Single positivity conditions for spinless fermions on a graph of five sites and five bonds

The c are fermion operators, and n = c†c. There are N particles. Enclose the lowest eigenvalue E₀ of
  H = 3n₁n₂ + 3n₁n₃ + 3n₂n₃ + 3n₃n₄ + 3n₄n₅ − (c†₁c₂ + c†₁c₃ + c†₂c₃ + c†₃c₄ + c†₄c₅ + h.c.); N = 2

Bounds are rounded outwards (lower ones down, upper ones up). Percentages come from the rounded numbers as printed.

H is unchanged by complex conjugation and the site permutation (1 2). Average the ground state over the group that these generate, and write ≃ between operators that then have equal means. Then H ≃ −2c†₁c₂ − 4c†₁c₃ − 2c†₃c₄ − 2c†₄c₅ + 3n₁n₂ + 6n₁n₃ + 3n₃n₄ + 3n₄n₅. The aim is to write this as a constant plus positive multiples of operators P with ⟨P⟩ ≥ 0. Below, |A|² is A†A. The standard conditions D, Q and G are A†A for A made of cc, c†c† and c†c, while T1 and T2 are A†A + AA† for ccc and c†cc.

With inequalities on single sites and bonds, the operators are
  P₁ = 2 − Σn ≃ 2 − 2n₁ − n₃ − n₄ − n₅ (mean 0)
  P₂ = n₁n₂ (D)
  P₃ = |n₁(1 − n₂) − c†₁c₂|² = n₁ + n₂ − 2n₁n₂ − (c†₁c₂ + h.c.) ≃ 2n₁ − 2c†₁c₂ − 2n₁n₂
  P₄ = n₁n₃ (D)
  P₅ = (1 − n₁)(1 − n₃) = 1 − n₁ − n₃ + n₁n₃ (Q)
  P₆ = |n₁(1 − n₃) − c†₁c₃|² = n₁ + n₃ − 2n₁n₃ − (c†₁c₃ + h.c.) ≃ n₁ + n₃ − 2c†₁c₃ − 2n₁n₃
  P₇ = n₃n₄ (D)
  P₈ = (1 − n₃)(1 − n₄) = 1 − n₃ − n₄ + n₃n₄ (Q)
  P₉ = |n₃(1 − n₄) − c†₃c₄|² = n₃ + n₄ − 2n₃n₄ − (c†₃c₄ + h.c.) ≃ n₃ + n₄ − 2c†₃c₄ − 2n₃n₄
  P₁₀ = n₄n₅ (D)
  P₁₁ = |n₄(1 − n₅) − c†₄c₅|² = n₄ + n₅ − 2n₄n₅ − (c†₄c₅ + h.c.) ≃ n₄ + n₅ − 2c†₄c₅ − 2n₄n₅
  P₁₂ = |n₄(1 − n₅) − 2c†₄c₅|² = n₄ + 4n₅ − 5n₄n₅ − (2c†₄c₅ + h.c.) ≃ n₄ + 4n₅ − 4c†₄c₅ − 5n₄n₅
Then 5H ≃ 7P₁ + 25P₂ + 5P₃ + 44P₄ + 6P₅ + 10P₆ + 23P₇ + 2P₈ + 5P₉ + 26P₁₀ + 3P₁₁ + P₁₂ − 22, so E₀ ≥ −22/5 = −4.4.

Allowing triangles too, the new operators are
  P₁₃ = Σn − 2 ≃ −2 + 2n₁ + n₃ + n₄ + n₅ (mean 0)
  P₁₄ = (1 − n₄)(1 − n₅) = 1 − n₄ − n₅ + n₄n₅ (Q)
  P₁₅ = |c†₁ + c†₂ + c†₃|² = 3 − n₁ − n₂ − n₃ − (c†₁c₂ + c†₁c₃ + c†₂c₃ + h.c.) ≃ 3 − 2n₁ − n₃ − 2c†₁c₂ − 4c†₁c₃
Then H ≃ 3P₂ + 6P₄ + 4P₇ + P₈ + P₉ + 3P₁₀ + P₁₁ + P₁₃ + 2P₁₄ + P₁₅ − 4, so E₀ ≥ −4.

For an upper bound, take the state (unnormalized; a ket lists its sites' occupations, and its own creation operators stand in the order of those sites):
  |10100⟩ + 4|10010⟩ + 4|10001⟩ + |01100⟩ + 4|01010⟩ + 4|01001⟩ + 2|00110⟩ + 4|00101⟩ + |00011⟩ on sites 1, 2, 3, 4 and 5, with ⟨c†₁c₂⟩ = 11/29, ⟨c†₁c₃⟩ = ⟨c†₂c₃⟩ = 8/29, ⟨c†₃c₄⟩ = 4/29, ⟨c†₄c₅⟩ = 40/87, ⟨n₁n₂⟩ = 0, ⟨n₁n₃⟩ = ⟨n₂n₃⟩ = ⟨n₄n₅⟩ = 1/87, ⟨n₃n₄⟩ = 4/87
This gives −2·(11/29) − 4·(8/29) − 2·(4/29) − 2·(40/87) = −266/87 from the hopping and 9·(1/87) + 3·(4/87) = 7/29 from the interaction. So ⟨H⟩ = −245/87 ≤ −2.8160.

Hence −4 ≤ E₀ ≤ −2.8160, a gap of 39% of the energy that the trial state gains by hopping (3.057). Numerically (uncertified) E₀ ≈ −2.8321, so the lower bound has 99% of the slack.